Temple and Schur bounds for Ni₃Mn₂ as a 5-site fragment of the triangular lattice

Sites 1, 2, 4 are Ni²⁺ (s = 1); sites 3, 5 are Mn²⁺ (s = 5/2). H = Σ J Sᵢ·Sⱼ over 5 bonds (model values, cm⁻¹):
J = 12 on 3–4
J = 9 on 4–5
J = 8 on 1–3
J = 7 on 2–5
J = 3 on 1–4
Bound E(S), the lowest energy of total spin S, and find the ground state's spin.

Bounds are rounded outwards (lower ones down, upper ones up), and the squared elements w and the terms of Schur's sum are rounded up. Errors and differences come from the printed numbers.

With S(…) summing spins, H is H₀ = 8 S₁·S₃ + 7 S₂·S₅ + 9 S(1,2,3,5)·S₄ plus V = −6 S₁·S₄ − 9 S₂·S₄ + 3 S₃·S₄. If S(1,3), S(2,5) and S(1,2,3,5) have spins a, b and c, H₀ has Kambe's levels ε = 4 a(a+1) + 3.5 b(b+1) − 4.5 c(c+1) + 4.5 S(S+1) − 89.625. Piece by piece,
  −6 S₁·S₄ ≥ −6×1×1 = −6
  −9 S₂·S₄ ≥ −9×1×1 = −9
  3 S₃·S₄ ≥ −3×1×(5/2 + 1) = −10.5
So V ≥ −6 − 9 − 10.5 = −25.5.

By Weyl, a sector's nth level is at least its nth ε − 25.5; ρ is this bound for n = 2. Its first Kambe state has ⟨H⟩ = η ≥ E, where each bond of V adds J × projection factors × the dot product of the groups it joins. V's squared elements w to other states follow from 6j symbols, and only nonzero ones are listed. Temple gives E ≥ η − Σw/(ρ − η) if η < ρ. The Schur complement gives E ≥ L if L < ρ and Σ w/(ε − 25.5 − L) ≤ η − L.

S = 2, 25 multiplets: (a, b, c) = (3/2, 3/2, 3) at ε = −88.5, (3/2, 5/2, 3) at −71, (5/2, 3/2, 3) at −68.5, (3/2, 3/2, 2) at −61.5, …
  η = −88.5 − 6×(−1/5)×(−4) − 9×(−1/5)×(−4) + 3×(7/10)×(−4) = −108.9, and ρ = −96.5.
  To (3/2, 5/2, 3) at −71: w = 9²×56/225 = 20.16
  To (5/2, 3/2, 3) at −68.5: w = (−6 − 3)²×56/225 = 20.16
  To (3/2, 3/2, 2) at −61.5: w = (−2×6 + 2×9 − 7×3)²×7/250 = 6.3
  To (3/2, 5/2, 2) at −44: w = 9²×14/1125 = 1.008
  To (5/2, 3/2, 2) at −41.5: w = (−6 − 3)²×14/1125 = 1.008
  Temple: E ≥ −108.9 − 48.636/12.4 ≥ −112.83.
  Schur: L = −111.68 works, as 20.16/15.18 + 20.16/17.68 + 6.3/24.68 + 1.008/42.18 + 1.008/44.68 ≤ 1.329 + 1.141 + 0.256 + 0.024 + 0.023 = 2.773 ≤ 2.78.

S = 1, 19 multiplets: (a, b, c) = (3/2, 3/2, 2) at ε = −79.5, (3/2, 5/2, 2) at −62, (3/2, 3/2, 1) at −61.5, (5/2, 3/2, 2) at −59.5, …
  η = −79.5 − 6×(−1/5)×(−3) − 9×(−1/5)×(−3) + 3×(7/10)×(−3) = −94.8, and ρ = −87.5.
  To (3/2, 5/2, 2) at −62: w = 9²×49/100 = 39.69
  To (3/2, 3/2, 1) at −61.5: w = (−2×6 + 2×9 − 7×3)²×1/25 = 9
  To (5/2, 3/2, 2) at −59.5: w = (−6 − 3)²×49/100 = 39.69
  To (3/2, 5/2, 1) at −44: w = 9²×7/300 = 1.89
  To (5/2, 3/2, 1) at −41.5: w = (−6 − 3)²×7/300 = 1.89
  Temple: E ≥ −94.8 − 92.16/7.3 ≥ −107.43, worse than Weyl's −105.
  Schur: L = −100.99 works, as 39.69/13.49 + 9/13.99 + 39.69/15.99 + 1.89/31.49 + 1.89/33.99 ≤ 2.943 + 0.644 + 2.483 + 0.061 + 0.056 = 6.187 ≤ 6.19.

S = 3, 26 multiplets: (a, b, c) = (3/2, 5/2, 4) at ε = −80, (5/2, 3/2, 4) at −77.5, (3/2, 3/2, 3) at −61.5, (5/2, 5/2, 4) at −60, …
  η = −80 − 6×(−3/20)×(−5) − 9×(1/14)×(−5) + 3×(21/40)×(−5) = −4993/56, between −89.161 and −89.16, and ρ = −103.
  To (3/2, 3/2, 3) at −61.5: w = 9²×9/10 = 72.9
  To (5/2, 5/2, 4) at −60: w = (−6 − 3)²×7/24 = 23.625
  To (3/2, 7/2, 4) at −55.5: w = 9²×75/784 < 7.749
  To (3/2, 5/2, 3) at −44: w = (−14×6 − 4×9 − 49×3)²×81/109760 < 52.61
  To (5/2, 5/2, 3) at −24: w = (−6 − 3)²×1/40 = 2.025
  To (3/2, 7/2, 3) at −19.5: w = 9²×15/5488 < 0.2214
  Temple fails, as η ≥ ρ.
  Schur: L = −103.01 works, as 72.9/16.01 + 23.625/17.51 + 7.749/22.01 + 52.61/33.51 + 2.025/53.51 + 0.2214/58.01 ≤ 4.554 + 1.35 + 0.353 + 1.57 + 0.038 + 0.004 = 7.869 ≤ 13.849. Only L < ρ stops L from rising, although V doesn't couple the first state to the second.

S = 0, 7 multiplets: (a, b, c) = (3/2, 3/2, 1) at ε = −70.5, (3/2, 5/2, 1) at −53, (5/2, 3/2, 1) at −50.5, (5/2, 5/2, 1) at −33, …
  η = −70.5 − 6×(−1/5)×(−2) − 9×(−1/5)×(−2) + 3×(7/10)×(−2) = −80.7, and ρ = −78.5.
  To (3/2, 5/2, 1) at −53: w = 9²×21/25 = 68.04
  To (5/2, 3/2, 1) at −50.5: w = (−6 − 3)²×21/25 = 68.04
  Temple: E ≥ −80.7 − 136.08/2.2 ≥ −142.56, worse than Weyl's −96.
  Schur: L = −90.82 works, as 68.04/12.32 + 68.04/14.82 ≤ 5.523 + 4.592 = 10.115 ≤ 10.12.

Diagonalization certifies −110.34731 ≤ E(2) ≤ −110.34730. Errors from that upper end, relative to η − E ≈ −108.9 + 110.3473 = 1.4473, with Schur and Ritz keeping the lowest Kambe states exactly:
  Weyl: ≥ −114 (252%)
  Temple: ≥ −112.83 (172%)
  1 state: ≥ −111.68 (92%), ≤ −108.9 (100%)
  2 states: ≥ −111.25 (62%), ≤ −109.49 (59%)
  3 states: ≥ −110.54 (13%), ≤ −110.12 (16%)
  5 states: ≥ −110.366 (1.3%), ≤ −110.320 (1.9%)
  9 states: ≥ −110.3492 (0.13%), ≤ −110.3428 (0.31%)
  16 states: ≥ −110.34734 (<0.01%), ≤ −110.34720 (<0.01%)
Second-order perturbation theory, −108.9 − 20.16/17.5 − 20.16/20 − 6.3/27 − 1.008/44.5 − 1.008/47 ≈ −111.34, is too low by 69% of η − E.

For other spins Weyl gives E(4) ≥ −94.5 from (5/2, 5/2, 5), E(5) ≥ −79 from (5/2, 7/2, 6), E(6) ≥ −60 from (7/2, 7/2, 7), and no less for the rest. So S = 2 is lowest, by between −103.01 + 110.3473 = 7.3373 and −94.8 + 110.34731 = 15.54731 cm⁻¹.